Ising model on the bcc lattice, with J₁, J₂, J₃, J₄, J₆ and J₇

The infinite bcc lattice consists of the integer points (x, y, z) with all three coordinates even or all odd, with metric R² = x² + y² + z². Each site has a spin σ = ±1, and H = Σ J σᵢσⱼ, counting each pair once, with couplings labelled by symmetry class.

class | R² | example | pairs per site
1 | 3 | (0,0,0) to (1,1,1) | 4
2 | 4 | (0,0,0) to (2,0,0) | 3
3 | 8 | (0,0,0) to (2,2,0) | 6
4 | 11 | (0,0,0) to (3,1,1) | 12
6 | 16 | (0,0,0) to (4,0,0) | 3
7 | 19 | (0,0,0) to (3,3,1) | 12

Bound the ground-state energy per site, E₀, for (J₁, J₂, J₃, J₄, J₆, J₇) = (6, −4, 2, −1, −1, −2) and (8, 7, −7, 4, 4, −7).

With spatial averages C = ⟨σᵢσⱼ⟩, the energy per site is E = 4J₁C₁ + 3J₂C₂ + 6J₃C₃ + 12J₄C₄ + 3J₆C₆ + 12J₇C₇. An inequality that holds in every state of a small cluster can be averaged over all the cluster's symmetry images. That makes it a linear constraint on these moments in any configuration, periodic or not. Below, a, b, c, … are the values on a cluster's sites, in order, and brackets give the classes of their pairs. Each step adds a constraint that the last optimum violates, and minimizes E again. The steps were picked from a wider search, with the final certificate known.

For (6, −4, 2, −1, −1, −2), E = 24C₁ − 12C₂ + 12C₃ − 12C₄ − 3C₆ − 24C₇. Term by term, E ≥ −87 at the moments (C₁, C₂, C₃, C₄, C₆, C₇) = (−1, 1, −1, 1, 1, 1).
On the triangle a (0,−2,0), b (−2,0,0), c (1,1,3) [ab in class 3; ac, bc in 7], ⟨(a+b−c)²⟩ = 3 + 2C₃ − 4C₇ ≥ 1, as the sum is odd, so L₁ = 1 + C₃ − 2C₇ ≥ 0. It was −2 at the last optimum; now linear programming gives E ≥ −63 at (−1, 1, −1, 1, 1, 0).
On the triangle a (−2,0,0), b (0,0,0), c (1,1,1) [bc in 1; ab in 2; ac in 4], (b+c−a)² ≥ 1 gives L₂ = 1 + C₁ − C₂ − C₄ ≥ 0. It was −2; now E ≥ −39 at (−1, 1, −1, −1, 1, 0).
On (−2,0,0), (0,0,0), (1,3,1) [ab in 2; bc in 4; ac in 7], (b+c−a)² ≥ 1 gives L₃ = 1 − C₂ + C₄ − C₇ ≥ 0. It was −1, but (−1, 1/2, −1, −1/2, 1, 0) still reaches −39.
On (0,0,0), (4,0,0), (1,1,1) [ac in 1; bc in 4; ab in 6], (a−b+c)² ≥ 1 gives L₄ = 1 + C₁ − C₄ − C₆ ≥ 0. It was −1/2; now E ≥ −75/2 at (−1, 1/2, −1, −1/2, 1/2, 0).
On (0,0,0), (2,2,0), (1,1,1) [ac, bc in 1; ab in 3], (a+b+c)² ≥ 1 gives L₅ = 1 + 2C₁ + C₃ ≥ 0. It was −2; now E ≥ −36 at (−1, 0, 1, 0, 0, 1).
On (0,0,0), (1,1,1), (3,3,1) [ab in 1; bc in 3; ac in 7], (a+b−c)² ≥ 1 gives L₆ = 1 + C₁ − C₃ − C₇ ≥ 0. It was −2; now E ≥ −63/2 at (−1/2, 1/2, 0, 0, 1/2, 1/2).
On a (1,−1,−1), b (−2,0,0), c (0,0,0), d (2,0,0), e (1,1,1) [ac, ad, ce, de in 1; bc, cd in 2; ae in 3; ab, be in 4; bd in 6], ⟨(a−b+c+d+e)²⟩ = 5 + 8C₁ + 2C₃ − 4C₄ − 2C₆ ≥ 1, so L₇ = 2 + 4C₁ + C₃ − 2C₄ − C₆ ≥ 0. It was −1/2; now E ≥ −30 at (−1/2, 1/2, 0, 0, 0, 1/2).
On a (0,0,0), b (2,0,0), c (0,2,0), d (1,1,1), e (0,0,2) [ad, bd, cd, de in 1; ab, ac, ae in 2; bc, be, ce in 3], ⟨(b+c+d+e−a)²⟩ = 5 + 4C₁ − 6C₂ + 6C₃ ≥ 1, so L₈ = 2 + 2C₁ − 3C₂ + 3C₃ ≥ 0. It was −1/2; now E ≥ −89/3 at (−1/3, 5/9, 1/9, 1/9, 5/9, 5/9).
The certificate is E + 89/3 = (29/3)L₁ + 7L₂ + L₄ + (14/3)L₆ + 2L₇ + (5/3)L₈, in which no term is negative. From above, a search of periodic cells suggests σ = +1 only where z ≡ 0 mod 3 (3-site cell, C11b order). Per cell 8 of 12, 2 of 9, 8 of 18, 16 of 36, 2 of 9 and 8 of 36 pairs are antiparallel, which matches the optimum, so E₀ = −89/3.
Relative to the ordering energy (a uniformly random configuration’s energy minus this one’s), 89/3, the gap went 193%, 112%, 31%, 31%, 26%, 21%, 6.2%, 1.1%, 0, and dropping one constraint reopens it to 42% (L₁), 23% (L₂), 11% (L₆), 4.5% (L₇) or 1.1% (L₈). Dropping just L₄ costs nothing. For general couplings the multipliers are (J₂ + 4J₃ + J₆ − 2J₁ − 10J₄ − 14J₇)/3 on L₁, 2J₆ − J₁ − J₂ − J₃ − 11J₄ − J₇ on L₂, J₄ − J₁ − J₂ − J₃ − 4J₆ − J₇ on L₄, (4J₁ − 2J₂ − 8J₃ + 20J₄ − 2J₆ − 8J₇)/3 on L₆, J₁ + J₂ + J₃ − J₄ + J₆ + J₇ on L₇ and (J₁ − 2J₂ + J₃ + 11J₄ − 2J₆ + J₇)/3 on L₈. Varying J₃ alone, the proof holds for 0 ≤ J₃ ≤ 3.

For (8, 7, −7, 4, 4, −7), E = 32C₁ + 21C₂ − 42C₃ + 48C₄ + 12C₆ − 84C₇. With L₁ to L₈, E ≥ −175 at (1, −1, 1, −1, −1, 1).
On (0,0,0), (3,3,1), (0,0,2) [ac in 2; ab, bc in 7], (a−b+c)² ≥ 1 gives L₉ = 1 + C₂ − 2C₇ ≥ 0. It was −2; now E ≥ −379/3 at (1/3, −1/3, 1, −1, −1, 1/3).
On a (−1,−1,−1), b (1,1,−1), c (0,0,0), d (2,2,0), e (1,−1,1), f (−1,1,1), g (2,0,2), k (0,2,2) [ac, bc, bd, ce, cf, eg, fk in 1; ab, ae, af, be, bf, cd, cg, ck, dg, dk, ef, gk in 3; bg, bk, de, df, ek, fg in 4; ad, ag, ak in 7], ⟨(b+d+e+f+g+k−2a−c)²⟩ = 11 + 4C₁ − 6C₃ + 12C₄ − 12C₇ ≥ 1, so L₁₀ = 5 + 2C₁ − 3C₃ + 6C₄ − 6C₇ ≥ 0. It was −16/3; now E ≥ −91 at (0, −1, 1, −1/3, −1, 0).
On a (0,0,0), b (2,0,0), c (0,2,0), d (1,1,1), e (3,1,1), f (1,3,1), g (3,3,1), k (0,0,2), l (1,1,3), m (3,1,3), o (1,3,3), add these lines, whose means follow the arrows:
  6ad + 2(bd + cd + dk) → 12C₁
  2(ab + ac + ak + de + df + dl) − (eg + em + fg + fo + lm + lo) → 6C₂
  −2(dg + dm + do) → −6C₃
  2(ae + af + al) + bf + bl + ce + cl + ek + fk → 12C₄
  −2(ag + am + ao + bo + cm + gk) → −12C₇
Over 2¹¹ states the least sum is −12, so L₁₁ = 2 + 2C₁ + C₂ − C₃ + 2C₄ − 2C₇ ≥ 0. It was −2/3; now E ≥ −433/5 at (1/5, −3/5, 1, −1/5, −1, 1/5).
On a (1,−1,−1), b (−1,1,−1), c (3,1,−1), d (1,3,−1), e (0,0,0), f (2,0,0), g (0,2,0), k (2,2,0), l (1,1,1), m (0,0,2), o (2,0,2), p (0,2,2), r (2,2,2), add:
  2(lm + lo + lp + lr) + ae + af + be + bg + cf + ck + dg + dk − 2(el + fl + gl + kl) → 8C₁
  2(ef + eg + fk + gk + mo + mp + or + pr) − 4(em + fo + gp + kr) → 0, in class 2
  2(ek + fg) − 2(al + bl + cl + dl + eo + ep + fm + fr + gm + gr + ko + kp + mr + op) → −24C₃
  3(ag + ak + bf + bk + ce + cg + de + df) → 24C₄
  2(ad + bc) → 4C₆
  −4(ap + ar + bo + br + cm + cp + dm + do) → −32C₇
Over 2¹³ states the least sum is −28, so L₁₂ = 7 + 2C₁ − 6C₃ + 6C₄ + C₆ − 8C₇ ≥ 0. It was −12/5; now E ≥ −75 at (0, −1, 1, 0, −1, 0).
On a (0,0,−2), b (2,0,−2), c (−1,−1,−1), d (3,−1,−1), e (−1,1,−1), f (3,1,−1), g (0,−2,0), k (2,−2,0), l (0,0,0), m (2,0,0), o (0,2,0), p (2,2,0), r (−1,−1,1), s (3,−1,1), t (−1,1,1), u (3,1,1), v (0,0,2), w (2,0,2), add:
  2(cl + dm + el + fm + lr + lt + ms + mu) + ac + ae + bd + bf + cg + dk + eo + fp + gr + ks + ot + pu + rv + sw + tv + uw → 32C₁
  2(ce + cr + df + ds + et + fu + rt + su) + al + bm + gl + km + lo + lv + mp + mw − (ab + gk + op + vw) → 20C₂
  ct + du + er + fs − (am + bl + gm + kl + lp + lw + mo + mv) → −4C₃
  cm + dl + em + fl + ls + lu + mr + mt → 8C₄
  2(cd + ef + rs + tu) + av + bw + go + kp → 12C₆
  −(as + au + br + bt + cp + cw + do + dv + ek + ew + fg + fv + gu + kt + os + pr) → −16C₇
  cf + cs + de + dr + eu + ft + ru + st − 2(aw + bv + gp + ko) → 0, in a further class 8, with R² = 20
Over 2¹⁸ states the least sum is −20, so L₁₃ = 5 + 8C₁ + 5C₂ − C₃ + 2C₄ + 3C₆ − 4C₇ ≥ 0. It was −4; now E ≥ −69 at (−3/13, −1/39, 11/39, −5/39, −7/39, 19/39).
The certificate is E + 69 = 10L₉ + L₁₀ + L₁₁ + 6L₁₂ + 2L₁₃. Take σ = −1 only where x + y + z ≡ 0, 1, 2 mod 6 (6-site cell). Per cell 12 of 24, 12 of 18, 12 of 36, 48 of 72, 12 of 18 and 24 of 72 pairs are antiparallel, and the moments are (0, −1/3, 1/3, −1/3, −1/3, 1/3), so E₀ = −69.
Relative to the ordering energy, 69, the gap went 154%, 83%, 32%, 26%, 8.7%, 0, and dropping one constraint reopens it to 21% (L₉), 1.9% (L₁₀), 1.1% (L₁₁), 22% (L₁₂) or 8.7% (L₁₃). The simpler choice of σ = −1 only where x + y + z ≡ 0, 1 mod 4 (4-site cell, B32 order) has moments (0, −1, 1, 0, 1, 0), so the certificate's nonzero terms are L₁₀ = 2, L₁₂ = 2 and L₁₃ = 2, and it lies 2 + 6·2 + 2·2 = 18 above the lower bound.

The searches whose results were kept took 1 s, with candidate clusters and inequalities already listed.